Which occupied and virtual blocks of T1 and T2 matter: 10 electrons in 8 orbitals of diaminocarbene with its N1–C and C–N3 bonds stretched to 1.80 Å

Diaminocarbene (CH₄N₂, SMILES N[C]N, with its heavy atoms numbered from the left), with its N1–C and C–N3 bonds stretched from 1.33 to 1.80 Å. We keep 10 electrons in 8 localized RHF/cc-pVDZ orbitals, and freeze the other 14. Filled in the mean field: 1 = σ(N1–C), 2 = σ(C–N3), 3 = s(C), 4 = p(N1), 5 = p(N3). Empty: 6 = p(C), 7 = σ*(N1–C), 8 = σ*(C–N3).

H = Σ h_pq E_pq + ½ Σ (pq|rs)(E_pq E_rs − δ_qr E_ps), where E_pq = a_p†a_q + b_p†b_q, and a and b annihilate up and down electrons. Our bounds are for this finite model, defined by these rounded integrals, with h_pq = h_qp, (pq|rs) = (qp|rs) = (rs|pq) and all others zero. Repulsion integrals under 15 were replaced by their mean field. All energies are in millihartree.
h11 = −4047, h22 = −4047, h33 = −3786, h44 = −3293, h55 = −3293, h66 = −3624, h77 = −3648, h88 = −3648, h12 = −41, h13 = −182, h17 = 120, h18 = −76, h23 = −182, h27 = 76, h28 = −120, h37 = 176, h38 = −176, h45 = −54, h46 = −109, h56 = −109, h78 = −25
(11|11) = 637, (11|22) = 308, (11|33) = 378, (11|44) = 504, (11|55) = 225, (11|66) = 406, (11|77) = 569, (11|88) = 356, (22|22) = 637, (22|33) = 378, (22|44) = 225, (22|55) = 504, (22|66) = 406, (22|77) = 356, (22|88) = 569, (33|33) = 650, (33|44) = 264, (33|55) = 264, (33|66) = 534, (33|77) = 472, (33|88) = 472, (44|44) = 591, (44|55) = 183, (44|66) = 308, (44|77) = 444, (44|88) = 249, (55|55) = 591, (55|66) = 308, (55|77) = 249, (55|88) = 444, (66|66) = 544, (66|77) = 473, (66|88) = 473, (77|77) = 588, (77|88) = 426, (88|88) = 588
(13|13) = 21, (14|14) = 46, (17|17) = 166, (23|23) = 21, (25|25) = 46, (28|28) = 166, (36|36) = 93, (37|37) = 56, (38|38) = 56, (46|46) = 47, (47|47) = 20, (56|56) = 47, (58|58) = 20, (67|67) = 27, (68|68) = 27, (78|78) = 25
(11|13) = 35, (11|17) = 73, (11|27) = −22, (11|28) = 76, (11|37) = −61, (11|46) = −29, (11|56) = 44, (22|17) = −76, (22|18) = 22, (22|23) = 35, (22|28) = −73, (22|38) = 61, (22|46) = 44, (22|56) = −29, (33|17) = −119, (33|28) = 119, (33|37) = 29, (33|38) = −29, (33|45) = 17, (33|46) = 68, (33|56) = 68, (33|78) = 40, (44|17) = 133, (44|27) = −16, (44|28) = 39, (44|37) = −42, (44|46) = −92, (44|56) = 29, (55|17) = −39, (55|18) = 16, (55|28) = −133, (55|38) = 42, (55|46) = 29, (55|56) = −92, (66|17) = −94, (66|28) = 94, (66|45) = 15, (66|46) = 59, (66|56) = 59, (77|13) = 25, (77|27) = −15, (77|28) = 102, (77|37) = −40, (77|56) = 55, (88|17) = −102, (88|18) = 15, (88|23) = 25, (88|38) = 40, (88|46) = 55
(13|37) = −32, (14|36) = 15, (14|47) = 22, (14|67) = −19, (16|67) = −15, (17|28) = −36, (17|46) = −69, (17|56) = −15, (18|78) = −15, (23|38) = 32, (25|36) = 15, (25|58) = −22, (25|68) = 19, (26|68) = 15, (27|78) = 15, (28|46) = 15, (28|56) = 69, (34|36) = 22, (35|36) = 22, (36|67) = −20, (36|68) = 20, (37|38) = 23

We want the energy E of the lowest singlet to within 5, using only some blocks of the three-index conditions. A block takes each factor from one class of the mean field's orbitals: occupied (o), {1,2,3,4,5}; virtual (v), {6,7,8}. The variational 2-RDM (two-electron reduced density matrix) lower bound, or bootstrap, is a semidefinite program. Its unknowns are the one- and two-body moments (expectation values), and it minimizes ⟨H⟩ under conditions that the true state meets. The moments that it finds, the minimizer, need not be those of any state. They can be taken real, and averaged over spin rotations and the changes of orbitals' signs that leave H unchanged. We start with the sum rules ⟨N⟩ = 10, ⟨E_pq N⟩ = 10⟨E_pq⟩ and ⟨S²⟩ = 0, and with ⟨O†O⟩ ≥ 0 for every O that removes two electrons (the P condition), adds two (Q) or moves one (G). At each step we try further conditions, shortlist them, and from that list keep the cheapest that meets the target, or else the cheapest that gains at least three quarters as much as the best. A new block can be a matrix of its own, or share one with other blocks, which adds the entries between them. If it joins the last matrix that we kept, we count only the rise in cost.

For orbital 1, say, α1 = a1†a1, β1 = b1†b1, α1′ = 1 − α1, n1 = E11, m1 = 2 − n1, and d1 projects on double occupation. A configuration lists the number of electrons in each orbital. The upper bound comes from a truncated configuration-interaction (CI) trial state, here multireference CISD (up to two electrons moved from 22222000, 12212110 or 21221101), at −21272.06. Its main configurations, with their weights rounded down, are 22222000 85.6%, 12212110 2.0%, 21221101 2.0%, 22221100 1.7%, 22212100 1.7%, 22022200 1.3%. We build several such states with the help of full CI, which is affordable here, and pick one with a small error. Full CI also guides the search, by showing how much is left to gain. Numbers are computed in floating point unless they are called proved. Proved bounds are rounded outwards. Unproved energies and gains can be off by 1 in their last digit, as we round them so that they add up. Working uses the printed numbers, an expectation value given without working uses the unrounded moments, and a 0 may be a small number rounded.

Step 1. P, Q and G give −21290.92, which leaves a gap of 18.86. We show a few of the moments, rounded, in units of 10⁻³. We mostly pick ones that differ a lot from the trial state's, or that a test below depends on.
moment | meaning | trial state | minimizer
n6 | electrons in p(C) | 138 | 217
m2n7 | holes in σ(C–N3) times electrons in σ*(N1–C) | 3 | 54
m2n8 | holes in σ(C–N3) times electrons in σ*(C–N3) | 79 | 108
m3n8 | holes in s(C) times electrons in σ*(C–N3) | 14 | 77
n7n8 | electrons in σ*(N1–C) times electrons in σ*(C–N3) | 4 | 88
E71² | a pair from σ(N1–C) to σ*(N1–C) | −209 | −250
E82² | a pair from σ(C–N3) to σ*(C–N3) | −209 | −250
Against the trial state, the minimizer changes the terms of H that move no electrons by +49.9. Among the others, it saves most on moving a pair from σ(N1–C) to σ*(N1–C) (−6.8), then a pair from σ(C–N3) to σ*(C–N3) (−6.8), then an electron from σ(N1–C) to σ*(N1–C) (−4.4).
With K = n6 + n7 + n8 electrons excited, ⟨K(K − 1)⟩/⟨K⟩ would be 1 for double excitations alone. It is 0.95 in the trial state and 1.73 in the minimizer, whose excitations come in larger bunches.

To find the numbered tests, we scan thousands of simple three-index inequalities at the minimizer, and pick a few that it breaks, favouring short ones with a large estimated gain.

Erdahl's T2 condition is ⟨O†O + OO†⟩ ≥ 0 for any sum O of products of a creator followed by two annihilators. The three-body terms cancel.
(1) This tests the amplitude for moving an electron from σ(C–N3) to s(C) with the T2 operators u = a7†a2a8, v = a7†a3a8 and w = b7†a2b8, writing (u,v) for ⟨u†v + vu†⟩.
(u,u) = ⟨α2α7′α8 + α2′α7α8′⟩ = ⟨α8 + α2′α7 − α2′α8 − α7α8⟩ = 42 + 15 − 33 − 24 = 0
(v,v) = ⟨α3α7′α8 + α3′α7α8′⟩ = ⟨α8 + α3′α7 − α3′α8 − α7α8⟩ = 42 + 20 − 20 − 24 = 18
(w,w) = ⟨α2β7′β8 + α2′β7β8′⟩ = ⟨β8 + α2′β7 − α2′β8 − β7β8⟩ = 42 + 12 − 21 − 24 = 9
(u,v) = ⟨−a3†a2α7 + a3†a2α8⟩ = −0 + 9 = 9
(u,w) = ⟨a7†b8†b7a8⟩ = −5
(v,w) = 0
For O = 3u − v + w, (O,O) = 9(0) + 18 + 9 − 6(9) + 6(−5) − 2(0) = −57, which is impossible. The trial state gives 53.

T1 is like T2, but for products of three annihilators.
(2) This tests the amplitude for moving an electron from σ*(N1–C) to σ*(C–N3) with the T1 operators u = a2a3a8, v = a1a2a7 and w = a2a3a7.
(u,u) = ⟨α2α3α8 + α2′α3′α8′⟩ = ⟨α8 + α2′α3′ − α2′α8 − α3′α8⟩ = 42 + 10 − 33 − 20 = −1, which is already impossible
(v,v) = ⟨α1α2α7 + α1′α2′α7′⟩ = ⟨α7 + α1′α2′ − α1′α7 − α2′α7⟩ = 42 + 9 − 33 − 15 = 3
(w,w) = ⟨α2α3α7 + α2′α3′α7′⟩ = ⟨α7 + α2′α3′ − α2′α7 − α3′α7⟩ = 42 + 10 − 15 − 20 = 17
(u,v) = ⟨−a3†a8†a7a1⟩ = −1
(u,w) = ⟨a8†a7 − a8†a7α2′ − a8†a7α3′⟩ = −2 − 0 − 6 = −8
(v,w) = ⟨a3†a1α2′ − a3†a1α7⟩ = 0 − 9 = −9
For O = 4u + 3v + 2w, (O,O) = 16(−1) + 9(3) + 4(17) + 24(−1) + 16(−8) + 12(−9) = −181, which is impossible. The trial state gives 64.

A condition's cost is its number of Lagrange multipliers: one for an equation or inequality, and r(r + 1)/2 for each spin block with r rows, which makes 6304 for P, Q and G. Its least eigenvalue is that of its matrix at the current minimizer, in the moments' units, with a row for each distinct product of operators. Its gain is the rise in the bound when we add it and solve again.
condition | cost | least eigenvalue | gain
T1 on ooo | 875 | 853 | 0.00
T1 on oov | 3315 | −11 | 1.36
T1 on ovv | 1155 | −6.4 | 0.38
T1 on vvv | 37 | 816 | 0.00
T2 on o†oo | 9150 | −1.8 | 0.02
T2 on o†ov | 14175 | −4.2 | 0.32
T2 on o†vv | 1155 | 823 | 0.00
T2 on v†oo | 3315 | 829 | 0.00
T2 on v†ov | 5130 | −15 | 1.66
T2 on v†vv | 423 | −2.6 | 0.01
We keep T1 on oov, and the gap falls to 17.50.

Step 2. The unit is now 10⁻⁴.
moment | meaning | trial state | minimizer
d8 | σ*(C–N3) doubly occupied | 165 | 266
n6 | electrons in p(C) | 1377 | 2106
m3n6 | holes in s(C) times electrons in p(C) | 661 | 1407
n7n8 | electrons in σ*(N1–C) times electrons in σ*(C–N3) | 37 | 788
E71² | a pair from σ(N1–C) to σ*(N1–C) | −2086 | −2481
⟨K(K − 1)⟩/⟨K⟩ is 1.66, against 0.95 in the trial state.

(3) This tests the amplitude for moving an electron from σ(C–N3) to s(C) with the T2 operators u = b8†a2a8, v = b7†a2a7 and w = b8†a3a8.
(u,u) = ⟨α2α8β8′ + α2′α8′β8⟩ = ⟨α8 − α2′α8 + α2′β8 − α8β8⟩ = 416 − 326 + 201 − 266 = 25
(v,v) = ⟨α2α7β7′ + α2′α7′β7⟩ = ⟨α7 − α2′α7 + α2′β7 − α7β7⟩ = 416 − 152 + 102 − 266 = 100
(w,w) = ⟨α3α8β8′ + α3′α8′β8⟩ = ⟨α8 − α3′α8 + α3′β8 − α8β8⟩ = 416 − 184 + 159 − 266 = 125
(u,v) = ⟨−a7†b8†b7a8⟩ = 68
(u,w) = ⟨a3†a2α8 − a3†a2β8⟩ = 79 − 17 = 62
(v,w) = 0
For O = 3u − v − w, (O,O) = 9(25) + 100 + 125 − 6(68) − 6(62) + 2(0) = −330, which is impossible. The trial state gives 246.

(4) This tests the amplitude for moving two electrons from σ(N1–C) and p(N1) to p(C) and σ*(N1–C) with the T1 operators u = b3a6a7, v = a3b3a6 and w = a1b3a4.
(u,u) = ⟨β3α6α7 + β3′α6′α7′⟩ = ⟨β3′ − β3′α6 − β3′α7 + α6α7⟩ = 418 − 362 − 159 + 143 = 40
(v,v) = ⟨α3β3α6 + α3′β3′α6′⟩ = ⟨α6 + α3′β3′ − α3′α6 − β3′α6⟩ = 1053 + 333 − 341 − 362 = 683
(w,w) = ⟨α1β3α4 + α1′β3′α4′⟩ = ⟨1 − α1′ − β3′ − α4′ + α1′β3′ + α1′α4′ + β3′α4′⟩ = 10000 − 348 − 418 − 385 + 110 + 63 + 64 = 9086
(u,v) = ⟨−a7†a3β3′ + a7†a3α6⟩ = −39 + (−133) = −172
(u,w) = ⟨−a6†a7†a4a1⟩ = 698
(v,w) = ⟨a3†a6†a4a1⟩ = 2
For O = 13u + 3v − w, (O,O) = 169(40) + 9(683) + 9086 + 78(−172) − 26(698) − 6(2) = −9583, which is impossible. The trial state gives 11984.

From here on we list a block on its own only if its least eigenvalue is negative, and among the six lowest for single blocks. We try only a few shared matrices: up to five that add a block to the last matrix that we kept and, from step 3, up to two that pair new blocks of the other type, T1 or T2. Where there are more to choose from, we compare their least eigenvalues, and favour low ones. We solve with 12 conditions, and list 8.
condition | cost | least eigenvalue | gain
T1 on ovv | 1155 | −46 | 0.26
T2 on o†oo | 9150 | −13 | 0.01
T2 on o†ov | 14175 | −23 | 0.16
T2 on v†ov | 5130 | −94 | 0.67
T2 on v†vv | 423 | −68 | 0.05
T1 on oov and ooo in one matrix | 4175 | −28 | 0.27
T1 on oov and ovv in one matrix | 4980 | −85 | 2.14
T1 on oov and vvv in one matrix | 667 | −76 | 1.23
We keep T1 on oov and ovv in one matrix, and the gap falls to 15.36.

Step 3. The unit is now 10⁻³.
moment | meaning | trial state | minimizer
m3 | holes in s(C) | 47 | 79
n6 | electrons in p(C) | 138 | 204
n7n8 | electrons in σ*(N1–C) times electrons in σ*(C–N3) | 4 | 54
E71² | a pair from σ(N1–C) to σ*(N1–C) | −209 | −244
E82² | a pair from σ(C–N3) to σ*(C–N3) | −209 | −244
⟨K(K − 1)⟩/⟨K⟩ is 1.52, against 0.95 in the trial state.

We solve with 12 conditions, and list 6.
condition | cost | least eigenvalue | gain
T2 on o†ov | 14175 | −1.7 | 0.10
T2 on v†ov | 5130 | −1.8 | 0.09
T1 on oov, ovv and ooo in one matrix | 6125 | −6.9 | 2.13
T1 on oov, ovv and vvv in one matrix | 1042 | −6.3 | 1.28
T2 on o†ov and v†ov in one matrix | 36180 | −7.1 | 1.56
T2 on o†ov and v†oo in one matrix | 30990 | −5.0 | 0.78
We keep T1 on oov, ovv and ooo in one matrix, and the gap falls to 13.23.

Step 4. The unit is now 10⁻⁴.
moment | meaning | trial state | minimizer
d8 | σ*(C–N3) doubly occupied | 165 | 249
m3 | holes in s(C) | 467 | 735
n6 | electrons in p(C) | 1377 | 1999
E71² | a pair from σ(N1–C) to σ*(N1–C) | −2086 | −2444
E82E38 | electrons from σ(C–N3) to σ*(C–N3) and from σ*(C–N3) to s(C) | −190 | −281
Against the trial state, the minimizer changes the terms of H that move no electrons by +40.9. Among the others, it saves most on moving a pair from σ(N1–C) to σ*(N1–C) (−5.9), then a pair from σ(C–N3) to σ*(C–N3) (−5.9), then an electron from σ(N1–C) to σ*(N1–C) (−4.2).
⟨K(K − 1)⟩/⟨K⟩ is 1.39, against 0.95 in the trial state.

(5) This tests the amplitude for moving an electron from σ(C–N3) to s(C) with the T2 operators u = b8†a2a8, v = b8†a3a8 and w = b7†a7a8.
(u,u) = ⟨α2α8β8′ + α2′α8′β8⟩ = ⟨α8 − α2′α8 + α2′β8 − α8β8⟩ = 394 − 310 + 184 − 249 = 19
(v,v) = ⟨α3α8β8′ + α3′α8′β8⟩ = ⟨α8 − α3′α8 + α3′β8 − α8β8⟩ = 394 − 122 + 99 − 249 = 122
(w,w) = ⟨α7β7′α8 + α7′β7α8′⟩ = ⟨β7 − α7β7 + α7α8 − β7α8⟩ = 394 − 249 + 103 − 91 = 157
(u,v) = ⟨a3†a2α8 − a3†a2β8⟩ = 83 − 26 = 57
(u,w) = ⟨−a7†b8†b7a2⟩ = 23
(v,w) = ⟨−a7†b8†b7a3⟩ = −16
For O = 5u − 2v − w, (O,O) = 25(19) + 4(122) + 157 − 20(57) − 10(23) + 4(−16) = −314, which is impossible. The trial state gives 360.

We solve with 10 conditions, and list 5.
condition | cost | least eigenvalue | gain
T2 on o†ov | 14175 | −21 | 0.16
T2 on v†ov | 5130 | −18 | 0.14
T1 on oov, ovv, ooo and vvv in one matrix | 1372 | −41 | 1.12
T2 on o†ov and v†ov in one matrix | 36180 | −44 | 1.13
T2 on o†oo and o†ov in one matrix | 45825 | −26 | 0.67
We keep T1 on oov, ovv, ooo and vvv in one matrix, and the gap falls to 12.11.

Step 5.
moment | meaning | trial state | minimizer
n6 | electrons in p(C) | 1377 | 1916
m1n8 | holes in σ(N1–C) times electrons in σ*(C–N3) | 28 | 334
n7n8 | electrons in σ*(N1–C) times electrons in σ*(C–N3) | 37 | 372
E71² | a pair from σ(N1–C) to σ*(N1–C) | −2086 | −2415
E82² | a pair from σ(C–N3) to σ*(C–N3) | −2086 | −2415
⟨K(K − 1)⟩/⟨K⟩ is 1.39, against 0.95 in the trial state.

We solve with 8 conditions, and list 5.
condition | cost | least eigenvalue | gain
T2 on o†oo | 9150 | −1.6 | 0.00
T2 on o†ov | 14175 | −17 | 0.15
T2 on v†ov | 5130 | −12 | 0.07
T2 on o†ov and v†ov in one matrix | 36180 | −33 | 0.86
T2 on o†ov and v†oo in one matrix | 30990 | −22 | 0.51
We keep T2 on o†ov and v†ov in one matrix, and the gap falls to 11.25.

Step 6.
moment | meaning | trial state | minimizer
m3 | holes in s(C) | 467 | 689
n6 | electrons in p(C) | 1377 | 1888
n7n8 | electrons in σ*(N1–C) times electrons in σ*(C–N3) | 37 | 332
E71² | a pair from σ(N1–C) to σ*(N1–C) | −2086 | −2382
E82² | a pair from σ(C–N3) to σ*(C–N3) | −2086 | −2382
⟨K(K − 1)⟩/⟨K⟩ is 1.31, against 0.95 in the trial state.

We solve with 8 conditions, and list 4.
condition | cost | least eigenvalue | gain
T2 on o†ov, v†ov and o†oo in one matrix | 45150 | −33 | 1.34
T2 on o†ov, v†ov and o†vv in one matrix | 13755 | −12 | 0.30
T2 on o†ov, v†ov and v†oo in one matrix | 24915 | −21 | 0.55
T2 on o†ov, v†ov and v†vv in one matrix | 7983 | −20 | 0.27
We keep T2 on o†ov, v†ov and o†oo in one matrix, and the gap falls to 9.91.

Step 7.
moment | meaning | trial state | minimizer
d6 | p(C) doubly occupied | 271 | 409
m3 | holes in s(C) | 467 | 657
n6 | electrons in p(C) | 1377 | 1819
E71² | a pair from σ(N1–C) to σ*(N1–C) | −2086 | −2371
E82² | a pair from σ(C–N3) to σ*(C–N3) | −2086 | −2371
Against the trial state, the minimizer changes the terms of H that move no electrons by +31.3. Among the others, it saves most on moving a pair from σ(N1–C) to σ*(N1–C) (−4.7), then a pair from σ(C–N3) to σ*(C–N3) (−4.7), then an electron from σ(N1–C) to σ*(N1–C) (−3.1).
⟨K(K − 1)⟩/⟨K⟩ is 1.21, against 0.95 in the trial state.

We solve with 6 conditions, and list 3.
condition | cost | least eigenvalue | gain
T2 on o†ov, v†ov, o†oo and o†vv in one matrix | 20130 | −30 | 2.15
T2 on o†ov, v†ov, o†oo and v†oo in one matrix | 35790 | −22 | 1.12
T2 on o†ov, v†ov, o†oo and v†vv in one matrix | 11808 | −10 | 0.77
We keep T2 on o†ov, v†ov, o†oo and o†vv in one matrix, and the gap falls to 7.76.

We stop here, at our limit of seven steps.

T2′ extends T2 by letting each of its two squares add its own single annihilators, on any of the same orbitals, to O.
These seven additions cost 117252, and fall short of the target. Leaving out each matrix in turn would lose 0.21 and 4.35. For comparison, P, Q and G would leave 12.11 with all of T1 at a cost of 15792, or 4.50 with all of T2′ at a cost of 164856.

For the conditions that we kept, the Lagrange multipliers write H as a constant plus terms with nonnegative expectation values (a sum-of-squares certificate, too long to print). Rounding them and the trial state, checking in exact arithmetic and rounding the result outwards proves −21279.82 ≤ E ≤ −21272.05.
Evaluating the certificate in the trial state shows where the remaining gap is, rounded so as to add up: 0.05 in P, 1.23 in Q, 3.17 in G, 0.59 in T1 on oov, ovv, ooo and vvv in one matrix and 2.72 in T2 on o†ov, v†ov, o†oo and o†vv in one matrix. Full CI gives −21275.37, so 3.31 of the gap is the trial state's own error.